Bosons with frustrated hopping on the triangular bilayer at filling 1/2

Each site of the infinite triangular bilayer (one layer directly above the other) holds any number of bosons, n = b†b. A site has 6 in-plane bonds and 1 interlayer bond.
H = Σ_in-plane K_ij + 3 Σ_interlayer K_ij + Σ u_i, with K_ij = b_i†b_j + h.c. and u = 3n(n − 1).
Bound e, the lowest energy per site at mean density ⟨n⟩ = 1/2.

Bounds and percentage ranges are rounded outwards (lower ends down, upper ends up). Gaps and other percentages come from the printed numbers.

Anderson's bound writes H as a sum of overlapping cluster Hamiltonians h, each at least its lowest level. A chemical potential handles the density: replacing u by v = u + 6.3n shifts e by 3.15. Each h conserves N = Σ n, so small N can be diagonalized (levels at or near the minimum are rounded down, to certified floors). For the tail of large N, h is bounded by a sum of one-site floors, since ±K_ij ≤ n_i + n_j.
An in-plane bond has h = K₁₂ + (1/9)(v₁ + v₂). On |0, 2⟩, |1, 1⟩, |2, 0⟩ it is [31/15, √2, 0; √2, 1.4, √2; 0, √2, 31/15]. For N = 0…2 the lowest levels are 0, −0.3001, −0.294. For whole n the floor is (1/3)n² − (19/30)n ≥ 0.3n − 0.6 on each end, so h ≥ 0.3N − 1.2, which is at least −0.3 from N = 3 on.
An interlayer bond has 3 times the h of an in-plane bond.
So e ≥ −3.15 + 3 × (−0.3001) + 1/2 × (−0.9003) ≥ −4.501.

Trial states bound e from above. The best Gutzwiller product of one-site states that was found has probabilities P(0), P(1), … ≈ 0.561, 0.381, 0.055, 0.003, <0.001, … with |⟨b⟩| = 0.69; its phases are optimized over a 6-site cell. From its unrounded amplitudes, on-site energy 0.3824 and hopping −2.853 give e ≤ −2.470. Products of clusters of 2 sites, holding all the interlayer bonds, give −2.503. Those of 4 sites, holding 1/6 of the in-plane bonds and all the interlayer bonds, give −2.506.

In the table, a cluster's bonds first have equal weights within a class, each with its share of its ends. Then each u, n and bond gets its own weight. The chemical potential is optimized for every entry. Sectors up to the listed N (lower for a row's smaller clusters) are certified one by one. Gaps from the reweighted bounds to −2.506 are relative to T = 2.84, the size of the hopping energy in the cluster product.
clusters | sites | N ≤ | states in the largest sector | e ≥ (equal) | e ≥ (reweighted) | gap | seconds
bonds | 2, 2 | 24 | 25 | −4.501 | −4.501 | 70% | 0.3
pairs of adjacent bonds of one class + interlayer bonds | 3, 2 | 5 | 21 | −4.313 | −4.240 | 61% | 0.1
triangles + interlayer bonds | 3, 2 | 7 | 36 | −3.292 | −2.782 | 9.7% | 0.2
two triangles on one bond + interlayer bonds | 4, 2 | 12 | 455 | −3.528 | −2.771 | 9.3% | 1

Once averaged over the lattice's symmetries, a state has the same ⟨n⟩, ⟨u⟩ and ⟨K⟩ throughout each class, and reweighting exploits that. The optimum of the equally weighted two triangles on one bond + interlayer bonds has these uncertified averages:
part | averages | its best share of the class's u or K
α: 2 sites of degree 2 | ⟨n⟩ = 0.36, ⟨u⟩ = 0.03 | 0.28
β: 2 sites of degree 3 | ⟨n⟩ = 0.17, ⟨u⟩ = 0.004 | 0.72
4 in-plane bonds α–β | ⟨K⟩ = −0.50 | 0.67
1 in-plane bond β–β | ⟨K⟩ = 0.34 | 0.33
γ: 2 sites of degree 1 | ⟨n⟩ = 1.00, ⟨u⟩ = 1.25 | <0.01
1 interlayer bond γ–γ | ⟨K⟩ = −1.97 | 1.00
After reweighting, ⟨u⟩ = 0.000001 to 0.13 on sites, ⟨K⟩ = −0.47 on in-plane bonds and ⟨K⟩ = −1.00 on interlayer bonds. Leaving the weights of n, of u or of the bonds unoptimized gives −3.021, −2.827 or −3.101. With all weights free, also making equivalent sites agree on every P(n) up to n = 4 adds nothing visible. Thus −2.771 ≤ e ≤ −2.506, and the Gutzwiller bound is too high by 1.2% to 11% of T.

With the hopping scaled by s, using reweighted two triangles on one bond + interlayer bonds:
s | e ≥ | Gutzwiller e ≤ | its largest |⟨b⟩|
1/4 | −0.652 | −0.471 | 0.61
1/2 | −1.340 | −1.087 | 0.66
3/4 | −2.050 | −1.765 | 0.68
5/4 | −3.501 | −3.189 | 0.69
3/2 | −4.235 | −3.916 | 0.70
2 | −5.713 | −5.384 | 0.70
As e is concave in s, the true hopping energy at s = 1 is at least (−5.713 + 2.506)/1 = −3.207 and at most (−2.506 + 0.652)/0.75 = −2.472.